Quantum bond vibrations in a C₁₂H₁₀ skeleton with one four-membered ring and one eight-membered ring

In a Su–Schrieffer–Heeger model without Coulomb terms, 12 π electrons in all, each of spin ½, move on 12 carbon atoms, bonded along 1–2–3–4–5–6–7–8–9–10–11–12–3, 4–7. The one-electron matrix h has −t on each of the 13 bonds, and each t is the coordinate of its own untruncated oscillator, with the potential (t − 1)²/κ and the quantum ω. In units of an unstrained bond's hopping, κ = 0.8 and ω = 0.2. Enclose the ground energy E, counted from the free oscillators' zero-point energy.

Bounds are rounded outwards (lower ones down, upper ones up), and both terms of a bond's energy are rounded so as to lower it. The tables' gaps come from the printed numbers.

At t = 1, det(x + h) = x¹² − 13x¹⁰ + 59x⁸ − 114x⁶ + 88x⁴ − 21x² + 1. The occupied Hückel levels are −2.390, −1.759, −1.655, −1.044, −0.549, −0.251, which give −15.296. A Lewis structure that doubles 1–2, 3–12, 4–7, 5–6, 8–9, 10–11, at t = 1.8, gives E ≤ −6·2.8 = −16.8.

At any geometry the electrons' energy is at least −tr|X|, with X = h − μ, and tr|X| ≤ tr(A + XA⁻¹X)/2 for every matrix A > 0. That is quadratic in the t's, so H lies above a set of softened harmonic oscillators. For μ = 0 and a diagonal A, each atom adds −A/2. A bond gains −ct², with c the mean of 1/A on its two atoms, and its ground energy is −c/(1 − κc) + (ω/2)(√(1 − κc) − 1).
A = 2.3, as in McClelland's bound, gives E ≥ −12·1.15 − 13(0.6667 + 0.0193) = −22.718. Better, take A = 1.7 on the one atom with one bond, 2.2 on the eight atoms with two bonds and 2.6 on the three atoms with three bonds:
one bond of type 1–2: c = 195/374, 1 − κc = 109/187, energy −0.8945 − 0.0237
five bonds of type 2–2: c = 5/11, 1 − κc = 7/11, energy −0.7143 − 0.0203
five bonds of type 2–3: c = 60/143, 1 − κc = 95/143, energy −0.6316 − 0.0185
two bonds of type 3–3: c = 5/13, 1 − κc = 9/13, energy −0.5556 − 0.0168
So E ≥ −(1·1.7 + 8·2.2 + 3·2.6)/2 − 1·0.9182 − 5·0.7346 − 5·0.6501 − 2·0.5724 = −22.5365.

From above, relaxing the bonds to t = 1 + κp, with p the bond order, moves the levels to −3.39, −2.57, −2.49, −1.70, −0.90, −0.61, at an elastic cost of 4.071. From the unrounded levels, that determinant gives E ≤ −19.270, and mixing in states with one phonon and one electron–hole pair gives E ≤ −19.363 (30 ms). The unrounded levels' HOMO–LUMO gap goes from 0.502 to 1.228. The tables give upper minus lower bound relative to the upper bound's gain over Hückel, here 4.067. The choice A = |X|, with μ at the Fermi level, makes the inequality exact at one geometry. At the relaxed one its diagonal is 1.63, 2.08, 2.22, 2.03, 1.82, 1.78, 2.11, 1.94, 1.94, 1.94, 1.96, 1.91. The first two rows are worked above, and each later bound is a separate certificate with a full matrix A.
A | E ≥ | gap
a number | −22.718 | 82%
by number of bonds | −22.5365 | 78%
|X| with every t ≈ 1.47 | no bound: the oscillators are unstable | undefined
|X| at the relaxed geometry | −19.776 | 10%
optimized (10 ms) | −19.745 | 9.4%

At the relaxed geometry the comparison potential touches the true one and is convex, so for classical nuclei that geometry is the global minimum (to 10⁻⁶ in energy). The optimized A leaves frequencies of 0.33, 0.50, 0.55, 0.58, 0.62, 0.64, 0.65, 0.68, 0.73, 0.77, 0.80, 0.81, 0.84 times ω. Against the determinant it loses 0.475, 4.9% of that in the potential's minimum and 95.1% in zero-point energy, while the phonon admixture gains 0.093. Uncertified:
bonds | Hückel p | relaxed t | mean t in the lower bound
1–2 | 0.89 | 1.75 | 1.73
2–3 | 0.43 | 1.28 | 1.29
3–4 | 0.65 | 1.59 | 1.53
3–12 | 0.49 | 1.35 | 1.38
4–5 | 0.60 | 1.42 | 1.41
4–7 | 0.17 | 1.08 | 1.13
5–6 | 0.56 | 1.56 | 1.53
6–7 | 0.58 | 1.40 | 1.39
7–8, 9–10 | 0.72 | 1.64 | 1.58
8–9, 10–11 | 0.55 | 1.37 | 1.41
11–12 | 0.73 | 1.64 | 1.59

one change | range of relaxed t | E ≥, relaxed A | E ≥, optimized A | E ≤ | gap
ω = 0.03 | as above | −19.346 | −19.345 | −19.285 | 1.5%
ω = 0.3 | as above | −20.029 | −19.965 | −19.403 | 14%
ω = 0.5 | as above | −20.535 | −20.384 | −19.475 | 22%
ω = 1 | as above | −21.800 | −21.331 | −19.616 | 40%
κ = 0.1 | 1.02 to 1.09 | −15.869 | −15.868 | −15.801 | 13%
κ = 0.2 | 1.03 to 1.18 | −16.435 | −16.431 | −16.306 | 12%
κ = 0.3 | 1.04 to 1.27 | −16.996 | −16.989 | −16.813 | 12%
κ = 1.2 | 1.15 to 2.13 | unstable | −21.951 | −21.454 | 8.1%
κ = 1.5 | 1.21 to 2.43 | unstable | −23.622 | −23.067 | 7.1%